Two-sided Dirac bounds for a quark with scalar confinement

In the continuum in three dimensions (ħ = c = 1, unit mass), the radial Dirac equations are G′ + κG/r = (1 + S + E − V)F and F′ − κF/r = (1 + S − E + V)G, with V = −0.8/√(r² + 1) and S = 0.4r^(3/2). Bound the lowest level above −1 for κ = −1, κ = −2 and κ = 1. Errors are relative to E.

Bounds are rounded outwards (lower ones down, upper ones up). Errors come from the printed numbers.

Eliminating F shows that Q = ∫[(G′ + κG/r)²/(1 + S + E − V) + (1 + S − E + V)G²] dr vanishes on an eigenfunction. Its denominator is positive for E > −1, as V ≤ S. Completing the square with any guess y(r) for −F/G gives Q ≥ ∫(1 + y²)(L − E)G² dr, where L = V + ((1 + S)(1 − y²) + y′ − 2κy/r)/(1 + y²). So E ≥ inf L. Since Q falls as E rises, any G with Q < 0 at a trial energy puts a level below it (Talman's minimax). Averages are taken in G². From a simple start, and with coefficients from convex optimization, each step adds the term that does best and can be rounded and proved in interval arithmetic, with near ties going to the shorter formula. A few of the others, picked by rank, are compared with it, using unrounded and uncertified optima. The tables give L at a few radii, the lower bound's error, and the time to round and prove it. Errors are measured from the middle of a validated node count's interval.

Take κ = −1.
1. With y = 0.4, L = V + (0.84(1 + S) + 0.8/r)/1.16 ≥ 1.13, tightest at r ≈ 0.98.
2. Adding e^(−0.5r) removes 98% of the error. That gain would be 99% as large with r/√(4 + r²) and 43% with r/(5 + r). With y = 0.83 − 0.8254e^(−0.5r), y′ + 2y/r = 1.66/r + 0.4127(r − 4)e^(−0.5r)/r and L ≥ 1.3777, tightest at r ≈ 0.72 and 2.5.
3. Adding r/(4 + r²) removes 64% of the error. That gain would be 85% as large with 1/(5 + r) and 38% with r/√(0.25 + r²). With y = 0.8 − 0.8e^(−0.5r) + 0.074r/(4 + r²), y′ + 2y/r = 1.6/r + 0.4(r − 4)e^(−0.5r)/r + 0.074(12 + r²)/(4 + r²)² and L ≥ 1.3807, tightest at r ≈ 0.75 and 1.7.
4. Adding e^(−10r) removes 36% of the error. That gain would be 93% as large with r/√(0.01 + r²) and 38% with r/(1 + r). With y = 0.78 − 0.784e^(−0.5r) + 0.1212r/(4 + r²) + 0.007e^(−10r), y′ + 2y/r = 1.56/r + 0.392(r − 4)e^(−0.5r)/r + 0.1212(12 + r²)/(4 + r²)² + 0.014(1/r − 5)e^(−10r) and L ≥ 1.3813, tightest at r ≈ 0.57 and 1.5.
A node count gives 1.382366 < E < 1.382367.
step | L(0.2) | L(0.62) | L(1.1) | L(1.6) | L(2) | error | time
1 | 3.41 | 1.30 | 1.15 | 1.32 | 1.53 | 18% | 10 ms
2 | 1.4337 | 1.3785 | 1.3815 | 1.3826 | 1.3799 | 0.34% | 70 ms
3 | 1.4086 | 1.3813 | 1.3816 | 1.3809 | 1.3814 | 0.12% | 0.1 s
4 | 1.3822 | 1.3814 | 1.3822 | 1.3814 | 1.3846 | 0.077% | 0.2 s
G = r e^(−1.3r) has ⟨V + S⟩ ≈ 0.00543 and ⟨1.3²/(2.481 + S − V)⟩ ≈ 0.47522, whose sum is below 0.481, so E ≤ 1.481 (7.1%). G = r e^(−3.56√(r² + 9)) has ⟨V + S⟩ ≈ −0.0665247 and ⟨(3.56r/√(9 + r²))²/(2.38283 + S − V)⟩ ≈ 0.4493468, whose sum is below 0.38283, so E ≤ 1.38283 (0.034%). The Schrödinger equation gives about 1.686, rest mass included, which these bounds exclude even without the node count.

Take κ = −2.
1. With y = 0.4, L = V + (0.84(1 + S) + 1.6/r)/1.16 ≥ 1.72, tightest at r ≈ 1.4.
2. Adding r e^(−0.2r) removes 99% of the error. That gain would be 98% as large with e^(−0.5r). With y = 0.007 + 0.3429r e^(−0.2r), y′ + 4y/r = 0.028/r + 0.06858(25 − r)e^(−0.2r) and L ≥ 1.8901, tightest at r ≈ 0.87 and 1.8.
A node count gives 1.892393 < E < 1.892394.
step | L(0.5) | L(0.99) | L(1.5) | L(2) | L(3) | error | time
1 | 2.87 | 1.83 | 1.73 | 1.88 | 2.44 | 9.1% | 20 ms
2 | 1.9033 | 1.8906 | 1.8909 | 1.8909 | 1.9406 | 0.12% | 80 ms
G = r² e^(−1.7r) has ⟨V + S⟩ ≈ 0.28895 and ⟨1.7²/(2.98 + S − V)⟩ ≈ 0.68996, whose sum is below 0.98, so E ≤ 1.98 (4.6%). G = r² e^(−5.58√(r² + 25)) has ⟨V + S⟩ ≈ 0.2722670 and ⟨(5.58r/√(25 + r²))²/(2.89259 + S − V)⟩ ≈ 0.6203143, whose sum is below 0.89259, so E ≤ 1.89259 (0.010%).

Take κ = 1.
1. With y = −0.84/r + 0.4, y′ − 2y/r = 2.52/r² − 0.8/r and L ≥ 1.74, tightest at r ≈ 1.3.
2. Adding r e^(−0.2r) removes 99% of the error. That gain would be 99.9% as large with e^(−0.5r). With y = −0.788/r − 0.022 + 0.4016r e^(−0.2r), y′ − 2y/r = 2.364/r² + 0.044/r − 0.08032(5 + r)e^(−0.2r) and L ≥ 1.9417, tightest at r ≈ 0.72 and 1.7.
3. Adding 1/(5 + r) removes 91% of the error. That gain would be 97% as large with e^(−0.2r). With y = −0.799/r + 0.59 + 0.26288r e^(−0.2r) − 2.92383/(5 + r), y′ − 2y/r = 2.397/r² − 1.18/r − 0.052576(5 + r)e^(−0.2r) + 2.92383(10 + 3r)/(r(5 + r)²) and L ≥ 1.9439, tightest at r ≈ 0.48, 1.2 and 2.2.
A node count gives 1.944106 < E < 1.944107.
step | L(0.3) | L(0.8) | L(1.3) | L(1.9) | L(3) | error | time
1 | 2.23 | 1.96 | 1.75 | 1.94 | 2.75 | 10% | 80 ms
2 | 1.9573 | 1.9419 | 1.9428 | 1.9424 | 1.9950 | 0.12% | 0.1 s
3 | 1.94500 | 1.94419 | 1.94392 | 1.94404 | 1.94960 | 0.011% | 0.3 s
G = r² e^(−1.7r) has ⟨V + S⟩ ≈ 0.28895 and ⟨(3/r − 1.7)²/(3.027 + S − V)⟩ ≈ 0.73777, whose sum is below 1.027, so E ≤ 2.027 (4.3%). G = r² e^(−4.61√(r² + 16)) has ⟨V + S⟩ ≈ 0.2704716 and ⟨(3/r − 4.61r/√(16 + r²))²/(2.94447 + S − V)⟩ ≈ 0.6739969, whose sum is below 0.94447, so E ≤ 1.94447 (0.019%).

Without the node counts, the best bounds above put E(−2) − E(−1) between 0.5072 and 0.5113, and E(1) − E(−2) between 0.0513 and 0.0544, which fixes the sign of this spin–orbit splitting.